Ising model on the two-sublattice bcc lattice, with J₁, J₂, J₂′, J₃′ and h

The infinite two-sublattice bcc lattice consists of the integer points (x, y, z) with all three coordinates even (type A) or all odd (type B), with metric R² = x² + y² + z². Each site has a spin σ = ±1, and H = Σ J σᵢσⱼ − Σ h σᵢ, counting each pair once, with couplings labelled by symmetry class.

class | R² | example | pairs per site
1 | 3 | (0,0,0) to (1,1,1), A–B | 4
2 | 4 | (0,0,0) to (2,0,0), A–A | 3/2
2′ | 4 | (−1,1,1) to (1,1,1), B–B | 3/2
3′ | 8 | (−1,−1,1) to (1,1,1), B–B | 3

Bound the ground-state energy per site, E₀, for (J₁, J₂, J₂′, J₃′, h) = (3, 1, 1, 1, 31), (12, −5, −5, 5, 72), (20, 21, 10, 12, 78) and (20, 21, −6, 16, 143).

With spatial averages M = ⟨σ⟩ and C = ⟨σᵢσⱼ⟩, the energy per site is E = 4J₁C₁ + (3/2)J₂C₂ + (3/2)J₂′C₂′ + 3J₃′C₃′ − (1/2)hM_A − (1/2)hM_B. An inequality that holds in every state of a small cluster can be averaged over all the cluster's symmetry images. That makes it a linear constraint on these moments in any configuration, periodic or not. Below, a, b, c, … are the values on a cluster's sites, in order, and brackets give the classes of their pairs. Each step adds a constraint that the last optimum violates, and minimizes E again. The steps were picked from a wider search, with the final certificate known.

For (3, 1, 1, 1, 31), E = −(31/2)M_A − (31/2)M_B + 12C₁ + (3/2)C₂ + (3/2)C₂′ + 3C₃′. Term by term, E ≥ −49 at the moments (M_A, M_B, C₁, C₂, C₂′, C₃′) = (1, 1, −1, −1, −1, −1).
On the pair a (0,0,0), b (1,1,1) [types AB; in class 1], L₁ = ⟨(1−a)(1−b)⟩ = 1 − M_A − M_B + C₁ ≥ 0. It was −2 at the last optimum; now linear programming gives E ≥ −25 at (1, 1, 1, −1, −1, −1).
On (−1,−1,1), (1,1,1) [types BB; in class 3′], L₂ = ⟨(1−a)(1−b)⟩ = 1 − 2M_B + C₃′ ≥ 0. It was −2; now E ≥ −43/2 at (1, 0, 0, −1, −1, −1).
On (0,0,0), (2,0,0) [types AA; in class 2], L₃ = ⟨(1−a)(1−b)⟩ = 1 − 2M_A + C₂ ≥ 0. It was −2; now E ≥ −37/2 at (1, 0, 0, 1, −1, −1).
On the right triangle a (1,−1,1), b (−1,1,1), c (1,1,1) [types BBB; ac, bc in class 2′; ab in 3′], ⟨(a+b+c)²⟩ = 3 + 4C₂′ + 2C₃′ ≥ 1, as the sum is odd, so L₄ = 1 + 2C₂′ + C₃′ ≥ 0. It was −2; now E ≥ −17 at (1, 0, 0, 1, 0, −1).
On (1,1,−1), (1,−1,1), (−1,1,1) [types BBB; all pairs in class 3′], (a+b+c)² ≥ 1 gives L₅ = 1 + 3C₃′ ≥ 0. It was −2; now E ≥ −50/3 at (1, 1/3, 1/3, 1, −1/3, −1/3).
On the square a (−1,−1,1), b (1,−1,1), c (−1,1,1), d (1,1,1) [types BBBB; ab, ac, bd, cd in 2′; ad, bc in 3′], ⟨(a+b+c+d−1)²⟩ = 5 − 8M_B + 8C₂′ + 4C₃′ ≥ 1, so L₆ = 1 − 2M_B + 2C₂′ + C₃′ ≥ 0. It was −2/3; now E ≥ −97/6 at (1, 1/3, 1/3, 1, 0, −1/3).
On the regular tetrahedron a (−1,−1,−1), b (1,1,−1), c (1,−1,1), d (−1,1,1) [types BBBB; all pairs in class 3′], ⟨(a+b+c+d−1)²⟩ = 5 − 8M_B + 12C₃′ ≥ 1, so L₇ = 1 − 2M_B + 3C₃′ ≥ 0. It was −2/3; now E ≥ −63/4 at (1, 1/2, 1/2, 1, 0, 0).
The certificate is E + 63/4 = 12L₁ + (3/8)L₂ + (3/2)L₃ + (3/4)L₆ + (5/8)L₇ + (1/2)(1 − M_A), in which no term is negative. From above, a search of periodic cells suggests σ = −1 only at (1,1,1), with periods (2,2,2), (2,−2,2), (−2,2,2) (8-site cell). Per cell 8 of 32, 0 of 12, 6 of 12 and 12 of 24 pairs are antiparallel, which matches the optimum, so E₀ = −63/4.
Relative to the ordering energy (a uniformly random configuration’s energy minus this one’s), 63/4, the gap went 211%, 59%, 37%, 17%, 7.9%, 5.8%, 2.6%, 0, and dropping one constraint reopens it to 144% (L₁), 1.6% (L₂), 19% (L₃), 4.8% (L₆) or 2.6% (L₇). For general couplings the multipliers are 4J₁ on L₁, (3h − 24J₁ − 6J₂′ − 12J₃′)/8 on L₂, 3J₂/2 on L₃, 3J₂′/4 on L₆, (8J₁ + 12J₃′ − h)/8 on L₇ and (h − 8J₁ − 6J₂)/2 on (1 − M_A). Varying h alone, the proof holds for 30 ≤ h ≤ 36. Below 30 the structure is beaten by σ = −1 only at (1,1,1), with periods (2,0,0), (0,2,2), (0,2,−2) (4-site cell), with moments (1, 0, 0, 1, −1/3, −1/3).

For (12, −5, −5, 5, 72), E = −36M_A − 36M_B + 48C₁ − (15/2)C₂ − (15/2)C₂′ + 15C₃′. With L₁ to L₇, E ≥ −68 at (1, −1, −1, 1, 1, −1/3).
On (0,0,0), (−1,−1,1), (1,1,1) [types ABB; ab, ac in 1; bc in 3′], (a+b+c)² ≥ 1 gives L₈ = 1 + 2C₁ + C₃′ ≥ 0. It was −4/3; now E ≥ −60 at (1, −1/3, −1/3, 1, 1, −1/3).
On the sites of L₄, (a+b−c)² ≥ 1 gives L₉ = 1 − 2C₂′ + C₃′ ≥ 0. It was −4/3; now E ≥ −55 at (1, −1/3, −1/3, 1, 1/3, −1/3).
On the tetrahedron a (1,1,−1), b (1,−1,1), c (−1,1,1), d (1,1,1) [types BBBB; ad, bd, cd in 2′; ab, ac, bc in 3′], ⟨(a+b+c−d+1)²⟩ = 5 + 4M_B − 6C₂′ + 6C₃′ ≥ 1, so L₁₀ = 2 + 2M_B − 3C₂′ + 3C₃′ ≥ 0. It was −2/3, but (2/3, 0, −1/3, 1, 1/3, −1/3) still reaches −55.
On the tetrahedron a (1,1,−1), b (0,0,0), c (1,−1,1), d (−1,1,1) [types BABB; ab, bc, bd in 1; ac, ad, cd in 3′], ⟨(a+b+c+d−1)²⟩ = 5 − 2M_A − 6M_B + 6C₁ + 6C₃′ ≥ 1, so L₁₁ = 2 − M_A − 3M_B + 3C₁ + 3C₃′ ≥ 0. It was −2/3; now E ≥ −54 at (5/7, −1/7, −3/7, 1, 3/7, −1/7).
On the centred tetrahedron a (−1,−1,−1), b (1,1,−1), c (0,0,0), d (1,−1,1), e (−1,1,1) [types BBABB; ac, bc, cd, ce in 1; ab, ad, ae, bd, be, de in 3′], ⟨(a+b+c+d+e)²⟩ = 5 + 8C₁ + 12C₃′ ≥ 1, so L₁₂ = 1 + 2C₁ + 3C₃′ ≥ 0. It was −2/7; now E ≥ −213/4 at (3/4, −1/4, −1/2, 1, 1/2, 0).
On a (1,1,−1), b (0,0,0), c (1,−1,1), d (−1,1,1), e (1,1,1) [types BABBB; ab, bc, bd, be in 1; ae, ce, de in 2′; ac, ad, cd in 3′], ⟨(a+b+c+d−e)²⟩ = 5 + 4C₁ − 6C₂′ + 6C₃′ ≥ 1, so L₁₃ = 2 + 2C₁ − 3C₂′ + 3C₃′ ≥ 0. It was −1/2; now E ≥ −52 at (1, −1/2, −1/2, 1, 1/3, 0).
The certificate is E + 52 = 36L₁ + (3/2)L₈ + 2L₁₂ + (5/2)L₁₃ + (15/2)(1 − C₂). Take σ = −1 only at (1,1,1), (1,3,1), (1,3,3), with periods (2,0,0), (0,4,0), (0,0,4) (8-site cell). Per cell 24 of 32, 0 of 12, 4 of 12 and 12 of 24 pairs are antiparallel, which matches the optimum, so E₀ = −52.
Relative to the ordering energy, 52, the gap went 31%, 15%, 5.8%, 5.8%, 3.8%, 2.4%, 0, and dropping one constraint reopens it to 85% (L₁), 1.9% (L₈), 2.6% (L₁₂) or 2.4% (L₁₃). For general couplings the multipliers are h/2 on L₁, (24J₁ − 12J₃′ − 3h)/8 on L₈, 0 on L₁₀, (4J₂′ + 12J₃′ + h − 8J₁)/8 on L₁₂, −J₂′/2 on L₁₃ and −3J₂/2 on (1 − C₂). Varying h alone, the proof holds for 56 ≤ h ≤ 76. Below 56 the structure is beaten by σ = +1 on type A and σ = −1 on type B, with moments (1, −1, −1, 1, 1, 1). Above 76 it is beaten by σ = −1 only where z ≡ 1 mod 4 (4-site cell), with moments (1, 0, 0, 1, 1/3, −1/3).

For (20, 21, 10, 12, 78), E = −39M_A − 39M_B + 80C₁ + (63/2)C₂ + 15C₂′ + 36C₃′. With L₁ to L₁₃, E ≥ −545/6 at (0, 1/3, −2/3, −1, −1/3, 1/3).
On (0,0,0), (2,0,0), (1,1,1) [types AAB; ac, bc in 1; ab in 2], (a+b+c)² ≥ 1 gives L₁₄ = 1 + 2C₁ + C₂ ≥ 0. It was −4/3; now E ≥ −67 at (1/2, 0, −1/2, 0, −1/2, 0).
On (0,0,0), (−1,1,1), (1,1,1) [types ABB; ab, ac in 1; bc in 2′], (a+b+c)² ≥ 1 gives L₁₅ = 1 + 2C₁ + C₂′ ≥ 0. It was −1/2; now E ≥ −127/2 at (1/3, 1/9, −1/3, −1/3, −1/3, −1/9).
On the rhombus a (1,−1,−1), b (0,0,0), c (2,0,0), d (1,1,1) [types BAAB; ab, ac, bd, cd in 1; bc in 2; ad in 3′], ⟨(a+b+c+d−1)²⟩ = 5 − 4M_A − 4M_B + 8C₁ + 2C₂ + 2C₃′ ≥ 1, so L₁₆ = 2 − 2M_A − 2M_B + 4C₁ + C₂ + C₃′ ≥ 0. It was −2/3; now E ≥ −449/8 at (1/8, 1/8, −1/8, −3/4, −1/4, −1/4).
On the octahedron a (1,−1,−1), b (1,1,−1), c (0,0,0), d (2,0,0), e (1,−1,1), f (1,1,1) [types BBAABB; ac, ad, bc, bd, ce, cf, de, df in 1; cd in 2; ab, ae, bf, ef in 2′; af, be in 3′], ⟨(a+b+2c+2d+e+f−1)²⟩ = 13 − 8M_A − 8M_B + 32C₁ + 8C₂ + 8C₂′ + 4C₃′ ≥ 1, so L₁₇ = 3 − 2M_A − 2M_B + 8C₁ + 2C₂ + 2C₂′ + C₃′ ≥ 0. It was −3/4; now E ≥ −51 at (0, 1/2, 0, −1, 0, 0).
The certificate is E + 51 = L₂ + (37/4)L₃ + (33/4)L₇ + (9/2)L₁₄ + (11/4)L₁₆ + (15/2)L₁₇. Take σ = −1 only at (0,0,0), (2,2,0), (1,1,1), (2,0,2), (0,2,2), (3,3,3), with periods (4,0,0), (0,4,0), (0,0,4) (16-site cell). Per cell 32 of 64, 24 of 24, 12 of 24 and 24 of 48 pairs are antiparallel, which matches the optimum, so E₀ = −51.
Relative to the ordering energy, 51, the gap went 78%, 31%, 25%, 10%, 0, and dropping one constraint reopens it to 20% (L₃), 11% (L₇), 1.2% (L₁₄), 2.7% (L₁₆) or 10% (L₁₇). Dropping just L₂ costs nothing. The simpler choice of σ = −1 only at (0,0,0), (1,1,1), (1,3,1), (0,2,2), with periods (2,0,2), (2,0,−2), (0,4,0) (8-site cell) has moments (0, 0, 0, −1, −1/3, −1/3), so the certificate's nonzero terms are L₂ = 2/3 and L₁₆ = 2/3, and it lies 2/3 + (11/4)·(2/3) = 5/2 above the lower bound.

For (20, 21, −6, 16, 143), E = −(143/2)M_A − (143/2)M_B + 80C₁ + (63/2)C₂ − 9C₂′ + 48C₃′. With L₁ to L₁₇, E ≥ −76 at (1/2, 1/2, 0, 0, 1/2, 0).
On the sites of L₁₀, ⟨(a+b+c−d−1)²⟩ = 5 − 4M_B − 6C₂′ + 6C₃′ ≥ 1, so L₁₈ = 2 − 2M_B − 3C₂′ + 3C₃′ ≥ 0. It was −1/2; now E ≥ −149/2 at (1/2, 1/2, 0, 0, 1/3, 0).
On the sites of L₁₂, ⟨(a+b+c+d+e−2)²⟩ = 9 − 4M_A − 16M_B + 8C₁ + 12C₃′ ≥ 1, so L₁₉ = 2 − M_A − 4M_B + 2C₁ + 3C₃′ ≥ 0. It was −1/2; now E ≥ −71 at (1/3, 2/3, 0, −1/3, 5/9, 1/3).
On a (1,1,−1), b (0,0,0), c (2,0,0), d (0,2,0), e (2,2,0), f (1,−1,1), g (−1,1,1), k (3,1,1), l (1,3,1) [types BAAAABBBB], add these lines, whose means follow the arrows:
  −3(b + c + d + e) → −12M_A
  −3(f + g + k + l) − 4a → −16M_B
  ab + ac + ad + ae + bf + bg + cf + ck + dg + dl + ek + el → 12C₁
  bc + bd + ce + de → 4C₂
  af + ag + ak + al + fg + fk + gl + kl → 8C₃′
Over 2⁹ states the least sum is −12, so L₂₀ = 3 − 3M_A − 4M_B + 3C₁ + C₂ + 2C₃′ ≥ 0. It was −1/3; now E ≥ −281/4 at (0, 1/2, 0, −1, 1/3, 0).
The certificate is E + 281/4 = (9/16)L₂ + (225/16)L₃ + (243/16)L₁₆ + 3L₁₈ + (25/4)L₁₉ + (9/4)L₂₀. Take σ = −1 only at (0,0,0), (2,2,0), (1,1,1), (1,3,1), (2,0,2), (0,2,2), with periods (4,0,0), (0,4,0), (0,0,4) (16-site cell). Per cell 32 of 64, 24 of 24, 8 of 24 and 24 of 48 pairs are antiparallel, which matches the optimum, so E₀ = −281/4.
Relative to the ordering energy, 281/4, the gap went 8.2%, 6.0%, 1.1%, 0, and dropping one constraint reopens it to 21% (L₃), 8.2% (L₁₆), 2.1% (L₁₈), 0.57% (L₁₉) or 1.1% (L₂₀). Dropping just L₂ costs nothing. As C₂ = −1 + (5/2)L₂ + (3/2)L₃ + (3/2)L₁₆ − 2L₂₀, and C₂ ≥ −1 always, any configuration within ε of E₀ has −1 ≤ C₂ ≤ −1 + (40/9)ε.

The searches whose results were kept took 1 s.